A moment hierarchy for spins 1/2 on a ring of 19

All 19 sites have spin s = 1/2. H = Σ J Sᵢ·Sⱼ over 19 bonds:
J = 1 on the path 1–2–…–19, 1–19
It has 524,288 states and 38 site symmetries. Enclose its ground-state energy E₀.

Bounds are rounded outwards (lower ones down, upper ones up), and μ is rounded up. Gaps and percentages come from the printed bounds.

Luttinger–Tisza. The matrix J has det(x − J) = (x − 2)(x⁹ + x⁸ − 8x⁷ − 7x⁶ + 21x⁵ + 15x⁴ − 20x³ − 10x² + 5x + 1)². Its lowest eigenvalue is about −1.9727 (2-fold), so J + μ ⪰ 0 for μ = 1.973. Then H + ½Σ μSᵢ² is a sum of squares, and E₀ ≥ −½Σ μ s(s+1) = −½(19×1.973×0.75) ≥ −14.0577. With s² instead, unentangled states have ⟨H⟩ ≥ −4.6859.

Or split H into solvable pieces and their symmetry images, and add up the minima. S(A) sums the spins on the sites A:
  0.5 S₁·S(2,19) ≥ −0.5×(1/2)×(1 + 1) = −0.5 [19 images]
Pairs in several pieces get their full J: 2×0.5 = 1 on 1–2 (and pairs equivalent by symmetry). So E₀ ≥ −19×0.5 = −9.5. Luttinger–Tisza's optimum would make 0.5 S₁·S(2,19) ≈ −0.74, below its minimum.

Singlets on 1–19, 3–4, 5–6, 7–8, 9–10, 11–12, 13–14, 15–16, 17–18 give E₀ ≤ −9×0.75 = −6.75.

Matrix-product states of spin 1/2 keeping 10, 30 and 100 multiplets (1 s) certify E₀ ≤ −8.3284, −8.3304 and −8.3304. From below, minimize ⟨H⟩ over moments that obey ⟨O†O⟩ ≥ 0 for O in a growing span of operators, and two commutator conditions that any ground state meets. Quadratics are Sᵢ·Sⱼ, Sᵢ×Sⱼ and the symmetric traceless tensors SᵢᵃSⱼᵇ. Gaps are relative to the best trial energy, −8.3304:
  the identity and the 19 spins, which is Luttinger–Tisza with the best μ (9 moments, <0.1 s): E₀ ≥ −14.0557, gap 69%
  + quadratics on the 19 bonds (33 moments, <0.1 s): E₀ ≥ −8.5470, gap 2.6%
  + quadratics on 38 pairs within distance 2 (78 moments, 0.2 s): no gain at this precision
  + quadratics on all 171 pairs (369 moments, 1 s): E₀ ≥ −8.4634, gap 1.6%
  + ⟨[H, Sᵢ·Sⱼ×Sₖ]⟩ = 0 (369 moments, 0.8 s): E₀ ≥ −8.4570, gap 1.5%
  + ⟨[O†, [H, O]]⟩ ≥ 0 (369 moments, 3 s): E₀ ≥ −8.4523, gap 1.5%
  + Sᵢ(Sⱼ·Sₖ) and Sᵢ·Sⱼ×Sₖ on connected sites (446 moments, 3 s): E₀ ≥ −8.4359, gap 1.3%
So −0.44400 ≤ E₀/19 ≤ −0.43844. Entanglement gains at least −4.6859 + 8.3304 = 3.6445, and the enclosure's width, 0.1055, is 2.9% of that.

The quadratics gain 5.5923 in reaching −8.4634. That bound falls to −8.4752 (under 1% of the gain lost) without Sᵢ·Sⱼ, falls to −8.4826 (under 1% of the gain lost) without Sᵢ×Sⱼ and falls to −8.4759 (under 1% of the gain lost) without the tensors.

Uncertified mean ⟨Sᵢ·Sⱼ⟩ in the last relaxation (trial state in brackets):
  distance 1: −0.444 (−0.438) on 19 pairs like 1–2
  distance 2: 0.181 (0.177) on 19 pairs like 1–3
  distance 3: −0.150 (−0.139) on 19 pairs like 1–4
  distance 4: 0.099 (0.090) on 19 pairs like 1–5
  distance 5: −0.084 (−0.071) on 19 pairs like 1–6
  distance 6: 0.057 (0.048) on 19 pairs like 1–7
  distance 7: −0.044 (−0.034) on 19 pairs like 1–8
  distance 8: 0.023 (0.019) on 19 pairs like 1–9
  distance 9: −0.010 (−0.007) on 19 pairs like 1–10
The pieces' gap of 14% arises as the trial state's unrounded correlations give 0.5 S₁·S(2,19) ≈ −0.44 against −0.5.

With ⟨H⟩ at most the trial energy, quadratics and commutators certify that in any ground state ⟨Sᵢ·Sⱼ⟩, averaged over the 19 pairs like 1–3, is in [0.162, 0.189], out of [−0.75, 0.25]. Likewise S(S+1) ≤ 1.8, so the total spin is 1/2.